Onsager's lower bound for Cf³⁷⁺

The californium ion Cf³⁷⁺ has 61 electrons and a fixed nucleus, with H = Σᵢ(−½∇ᵢ² − 98/rᵢ) + W (continuum, nonrelativistic, atomic units), where W sums 1/rᵢⱼ over 1830 pairs. Bound its lowest energy E by replacing W with a one-electron potential.

Bounds are rounded outwards (lower ones down, upper ones up). Gaps and percentages come from the printed numbers.

The Hartree–Fock determinant [Kr] 4d¹⁰ 4f¹⁴ 5s ²S gives E ≤ −29156. Its repulsion, 8027, is a spherical Hartree energy of 8460 less X = 433 for exchange and self-interaction. Dropping W leaves hydrogenic shells with 2, 8, 18, 32 and 1 electrons, so E ≥ −98²(2/2 + 8/8 + 18/18 + 32/32 + 1/50) ≥ −38609.

Smear each electron into a unit cloud ∝ exp(−|x − xᵢ|²/s²). By Newton's theorem two clouds repel by at most 1/rᵢⱼ, and the 61 clouds minus any screening charge σ have positive Coulomb energy, a square that we drop. If σ is a sum of Gaussians with charges q and radii a,

W ≥ Σᵢu(rᵢ) − D,  u(r) = Σq erf(r/√(a² + s²))/r − 1/(√(2π)s),  D = ΣΣqq′/√(π(a² + a′²)).

The electrons are now independent, so E is at least the sum of the 61 lowest levels of −½∇² − 98/r + u, less D. One Gaussian, with q = 52.7, a = 0.15 and s = 0.043, makes u = 52.7 erf(r/√0.024349)/r − 1/(0.043√(2π)) and D = 52.7²/(0.15√(2π)) ≤ 7386.53. Sturm counts bound the levels from below, per electron: 1s² −4431.82, 2s² −850.01, 2p⁶ −844.16, 3s² −250.05, 3p⁶ −241.39, 3d¹⁰ −222.12, 4s² −112.26, 4p⁶ −107.34, 4d¹⁰ −96.80, 4f¹⁴ −79.04, 5s −68.17, so E ≥ −22809.55 − 7386.53 ≥ −30197.

Mean radii run from 0.015 to 0.61, so let each electron take, at each r, the allowed s that makes u largest. Each row refits the parameters (the first four rows start from the later ones), and its gap is measured from −29156.

Gaussians in σ | total charge | allowed widths | E ≥ | gap | gap/X | seconds
1 | 52.7 | 0.043 | −30197 | 1041 | 2.40 | 0.7
4 | 61.1 | 0.036 | −29896 | 740 | 1.71 | 0.7
4 | 60.9 | 0.021, 0.062 | −29678 | 522 | 1.21 | 1
4 | 60.96 | 0.017, 0.038, 0.082 | −29624 | 468 | 1.08 | 1
1 | 51.5 | all | −30015 | 859 | 1.98 | 0.7
2 | 58.9 | all | −29604 | 448 | 1.03 | 0.9
3 | 60.6 | all | −29574 | 418 | 0.965 | 2
4 | 60.5 | all | −29572 | 416 | 0.961 | 3

Of the first row's gap, more Gaussians alone remove 29%, free widths alone 17%, and both 60%.

With the single width 0.036, (q, a) = (1.2, 0.034), (5.1, 0.051), (15.9, 0.1), (38.9, 0.27) gives D ≤ 8028.62 and, per electron, the lower bounds 1s² −4368.76, 2s² −816.50, 2p⁶ −803.45, 3s² −244.94, 3p⁶ −235.11, 3d¹⁰ −213.08, 4s² −99.60, 4p⁶ −94.63, 4d¹⁰ −84.37, 4f¹⁴ −69.75, 5s −57.21, so E ≥ −21866.95 − 8028.62 ≥ −29896.

The last row's (q, a) = (1.7, 0.015), (6.3, 0.043), (15.7, 0.11), (36.8, 0.27) gives D ≤ 8275.65 (the unrounded sum of self-energies near 76.9, 368, 894, 2001 and cross terms near 265, 271, 261, 945, 957, 2236). At a few radii, with one term for each Gaussian and the smeared electron's self-energy last, adding the terms as rounded:

r | best s | u(r) | screened charge 98 − ru
0.01 | 0.011 | 94 + 157 + 160 + 154 − 36 = 529 | 92.7
0.02 | 0.013 | 72 + 148 + 158 + 153 − 31 = 500 | 88.0
0.05 | 0.022 | 33.7 + 108.0 + 148.1 + 151.6 − 18.1 = 423.3 | 76.8
0.1 | 0.036 | 17.0 + 62.3 + 122.2 + 145.9 − 11.1 = 336.3 | 64.4
0.2 | 0.060 | 8.5 + 31.5 + 76.6 + 127.6 − 6.6 = 237.6 | 50.5
0.5 | 0.16 | 3.40 + 12.60 + 31.39 + 71.81 − 2.49 = 116.71 | 39.6
1 | 0.40 | 1.70 + 6.30 + 15.69 + 36.68 − 1.00 = 59.37 | 38.6

Its lowest levels, beside those of the bare nucleus:

subshell | electrons | −98²/2n² | level ≥ | running sum
1s | 2 | −4802 | −4288.82 | −8577.64
2s | 2 | −1201 | −797.48 | −10172.60
2p | 6 | −1201 | −776.75 | −14833.10
3s | 2 | −534 | −240.34 | −15313.78
3p | 6 | −534 | −229.72 | −16692.10
3d | 10 | −534 | −209.48 | −18786.90
4s | 2 | −300 | −94.92 | −18976.74
4p | 6 | −300 | −89.78 | −19515.42
4d | 10 | −300 | −80.03 | −20315.72
4f | 14 | −300 | −66.41 | −21245.46
5s | 1 | −192 | −49.90 | −21295.36

So E ≥ −21295.36 − 8275.65 ≥ −29572, and the gap of 416 is 1.4% of the upper bound's size and 5.2% of the repulsion. Deleting each Gaussian in turn, without refitting, costs 75, 447, 1135 and 2198.

Evaluating each step in the determinant splits the gap (uncertified):

source | first row | last row
smearing | 466 | 182
square: clouds about their mean | 286 | 229
square: that mean minus σ | 247 | 1
the rest: orbital relaxation, mesh and rounding | 42 | 4

The hole energy, u minus the potential of σ, stands in for exchange. Per electron:

orbital | ⟨r⟩ | s there | exchange | hole energy | ratio
1s | 0.015 | 0.012 | −34.6 | −52.5 | 1.5
2s | 0.064 | 0.026 | −14.5 | −25.1 | 1.7
2p | 0.054 | 0.023 | −14.5 | −27.9 | 1.9
3s | 0.16 | 0.050 | −7.54 | −13.7 | 1.8
3p | 0.15 | 0.047 | −7.41 | −14.4 | 1.9
3d | 0.13 | 0.043 | −7.29 | −15.2 | 2.1
4s | 0.33 | 0.093 | −4.06 | −7.42 | 1.8
4p | 0.33 | 0.093 | −3.90 | −7.54 | 1.9
4d | 0.32 | 0.090 | −3.66 | −7.63 | 2.1
4f | 0.30 | 0.085 | −3.33 | −7.70 | 2.3
5s | 0.61 | 0.21 | −1.24 | −3.51 | 2.8

Summed over the determinant's electrons, hole energies overshoot exchange by 36, 102, 133, 129 and 2.3 in shells n = 1, 2, 3, 4 and 5. The gap is 8.7 times the 5s orbital's binding energy, 47.9, far too coarse for ionization energies.